Four particles of charge −1 and three of charge 1 in a parabolic dot, at coupling 0.03

In the 3D continuum and in oscillator units, H = Σ (pᵢ² + rᵢ²)/2 + 0.03Σ qᵢqⱼ/rᵢⱼ, with each pair counted once, q = −1 for four particles and q = 1 for three, and no exchange symmetry imposed. Bound the lowest energy E.

Final and intermediate bounds are rounded outwards (lower ones down, upper ones up). Gaps come from the printed numbers.

1. Hall and Post's identity. Σ pᵢ² = ((Σ pᵢ)² + Σ (pᵢ − pⱼ)²)/7, and the same holds for positions. A pair has r = rᵢⱼ, −i∇ = (pᵢ − pⱼ)/2 and g = (7/2)qᵢqⱼ times the coupling. H is the centre of mass, at 3/2, plus 2/7 of a sum over pairs of h = −∇² + r²/4 + g/r, with g = 0.105 for six −− pairs, 0.105 for three ++ pairs and −0.105 for twelve +− pairs. Replacing each h by its lowest level bounds E from below. That is an s level, so only s levels count here. At g = 0 the first two are 3/2 and 7/2. In the first, ⟨1/r⟩ = √(2/π), which is between 0.79788 and 0.79789, ⟨r⟩ is twice that, and 1/r has the variance 1 − 2/π < 0.3634.

2. Shared kinetic energy and Bazley. An attraction can take a share t of the kinetic energy, which makes a hydrogen atom at −g²/(4t) and leaves an oscillator scaled by √(1 − t). By Cauchy–Schwarz, a repulsion lifts the lowest level by at least g/⟨r⟩, up to the next s level (Bazley).
g = 0.105: h ≥ 1.5 + min(0.105/(2·0.79789), 2) ≥ 1.565798
g = −0.105: h ≥ 1.5·√0.94 − 0.105²/(4·0.06) ≥ 1.408366
So E ≥ 3/2 + (18/7)·1.565798 + (24/7)·1.408366 ≥ 10.35502.

3. Temple's inequality. In the ground state at g = 0, h has the mean 3/2 + g√(2/π) and the variance g²(1 − 2/π). If the mean is below the second s level, the lowest is at least mean − variance/(second − mean). A repulsion only raises levels, and for an attraction, Weyl's inequality bounds the second s level by the oscillator's second plus the atom's first.
g = 0.105: the second s level is at least 3.5, and the mean is between 1.583777 and 1.583778, so h ≥ 1.583777 − 0.3634·0.105²/(3.5 − 1.583778) ≥ 1.581686.
g = −0.105: the second s level is at least 3.5·√0.96 − 0.105²/(4·0.04) ≥ 3.360, and the mean is between 1.416222 and 1.416223, so h ≥ 1.416222 − 0.3634·0.105²/(3.360 − 1.416223) ≥ 1.414160.
So E ≥ 3/2 + (18/7)·1.581686 + (24/7)·1.414160 ≥ 10.41574.

4. A squeezed Gaussian. Any state's mean energy bounds E from above. Take the ground state without charges, and multiply the variance of each relative (Jacobi) mode by some u, which makes its energy 0.75(u + 1/u). A pair whose variance is multiplied by s has ⟨1/r⟩ = √(2/π)/√s. A like pair has its group's factor. The variance of a +− pair comes from each particle's offset from its group's centre, with the share (n − 1)/(2n) for a group of n, and the rest from the centres' separation. Take u = 1.004 for the three modes within the negative charges, 0.996 for the two modes within the positive charges and 0.97 for the motion of one sign against the other. A +− pair's variance is then multiplied by (3/8)·1.004 + (1/3)·0.996 + (7/24)·0.97 = 11897/12000.
The relative oscillators give 0.75·(3·(1.004 + 1/1.004) + 2·(0.996 + 1/0.996) + 0.97 + 1/0.97) ≤ 9.000756, and the charges 0.03·√(2/π)·(6/√1.004 + 3/√0.996 − 12/√(11897/12000)) ≤ −0.073192. So E ≤ 3/2 + 9.000756 − 0.073192 ≤ 10.42757.

Result: 10.41574 ≤ E ≤ 10.42757. Relative to the attraction in the free ground state, 12·0.03·√(2/π) ≈ 0.287, the gaps are 25.3% (shared kinetic energy and Bazley) and 4.1% (Temple). So the charges lower the energy from 21/2.

Second case. H = Σ (pᵢ² + rᵢ²)/2 + 0.07Σ qᵢqⱼ/rᵢⱼ, with each pair counted once, q = −1 for four particles and q = 1 for three, and no exchange symmetry imposed.

1. Hall and Post's identity. H is the centre of mass, at 3/2, plus 2/7 of a sum over pairs of h = −∇² + r²/4 + g/r, with g = 0.245 for six −− pairs, 0.245 for three ++ pairs and −0.245 for twelve +− pairs.

2. Shared kinetic energy and Bazley.
g = 0.245: h ≥ 1.5 + min(0.245/(2·0.79789), 2) ≥ 1.65352
g = −0.245: h ≥ 1.5·√0.86 − 0.245²/(4·0.14) ≥ 1.28385
So E ≥ 3/2 + (18/7)·1.65352 + (24/7)·1.28385 ≥ 10.1536.

3. Temple's inequality.
g = 0.245: the second s level is at least 3.5, and the mean is between 1.69548 and 1.69549, so h ≥ 1.69548 − 0.3634·0.245²/(3.5 − 1.69549) ≥ 1.68339.
g = −0.245: the second s level is at least 3.5·√0.91 − 0.245²/(4·0.09) ≥ 3.172, and the mean is between 1.30451 and 1.30452, so h ≥ 1.30451 − 0.3634·0.245²/(3.172 − 1.30452) ≥ 1.29282.
So E ≥ 3/2 + (18/7)·1.68339 + (24/7)·1.29282 ≥ 10.2612.

4. A squeezed Gaussian. Take u = 1.01 for the three modes within the negative charges, 1 for the two modes within the positive charges and 0.94 for the motion of one sign against the other. A +− pair's variance is then multiplied by (3/8)·1.01 + 1/3 + (7/24)·0.94 = 0.98625.
The relative oscillators give 0.75·(3·(1.01 + 1/1.01) + 2·(1 + 1) + 0.94 + 1/0.94) ≤ 9.00310, and the charges 0.07·√(2/π)·(6/√1.01 + 3 − 12/√0.98625) ≤ −0.17387. So E ≤ 3/2 + 9.00310 − 0.17387 ≤ 10.3293.

Result: 10.2612 ≤ E ≤ 10.3293. Relative to the attraction in the free ground state, 12·0.07·√(2/π) ≈ 0.670, the gaps are 26.2% (shared kinetic energy and Bazley) and 10.2% (Temple). So the charges lower the energy from 21/2.

Third case. H = Σ (pᵢ² + rᵢ²)/2 + 0.1Σ qᵢqⱼ/rᵢⱼ, with each pair counted once, q = −1 for four particles and q = 1 for three, and no exchange symmetry imposed.

1. Hall and Post's identity. H is the centre of mass, at 3/2, plus 2/7 of a sum over pairs of h = −∇² + r²/4 + g/r, with g = 0.35 for six −− pairs, 0.35 for three ++ pairs and −0.35 for twelve +− pairs.

2. Shared kinetic energy and Bazley.
g = 0.35: h ≥ 1.5 + min(0.35/(2·0.79789), 2) ≥ 1.71932
g = −0.35: h ≥ 1.5·√0.8 − 0.35²/(4·0.2) ≥ 1.18851
So E ≥ 3/2 + (18/7)·1.71932 + (24/7)·1.18851 = 9.996.

3. Temple's inequality.
g = 0.35: the second s level is at least 3.5, and the mean is between 1.77925 and 1.77926, so h ≥ 1.77925 − 0.3634·0.35²/(3.5 − 1.77926) ≥ 1.75337.
g = −0.35: the second s level is at least 3.5·√0.87 − 0.35²/(4·0.13) ≥ 3.029, and the mean is between 1.22074 and 1.22075, so h ≥ 1.22074 − 0.3634·0.35²/(3.029 − 1.22075) ≥ 1.19612.
So E ≥ 3/2 + (18/7)·1.75337 + (24/7)·1.19612 ≥ 10.1096.

4. A squeezed Gaussian. Take u = 1.01 for the three modes within the negative charges, 0.99 for the two modes within the positive charges and 0.9 for the motion of one sign against the other. A +− pair's variance is then multiplied by (3/8)·1.01 + (1/3)·0.99 + (7/24)·0.9 = 0.97125.
The relative oscillators give 0.75·(3·(1.01 + 1/1.01) + 2·(0.99 + 1/0.99) + 0.9 + 1/0.9) ≤ 9.00871, and the charges 0.1·√(2/π)·(6/√1.01 + 3/√0.99 − 12/√0.97125) ≤ −0.25460. So E ≤ 3/2 + 9.00871 − 0.25460 ≤ 10.2542.

Result: 10.1096 ≤ E ≤ 10.2542. Relative to the attraction in the free ground state, 12·0.1·√(2/π) ≈ 0.957, the gaps are 27.0% (shared kinetic energy and Bazley) and 15.1% (Temple). So the charges lower the energy from 21/2.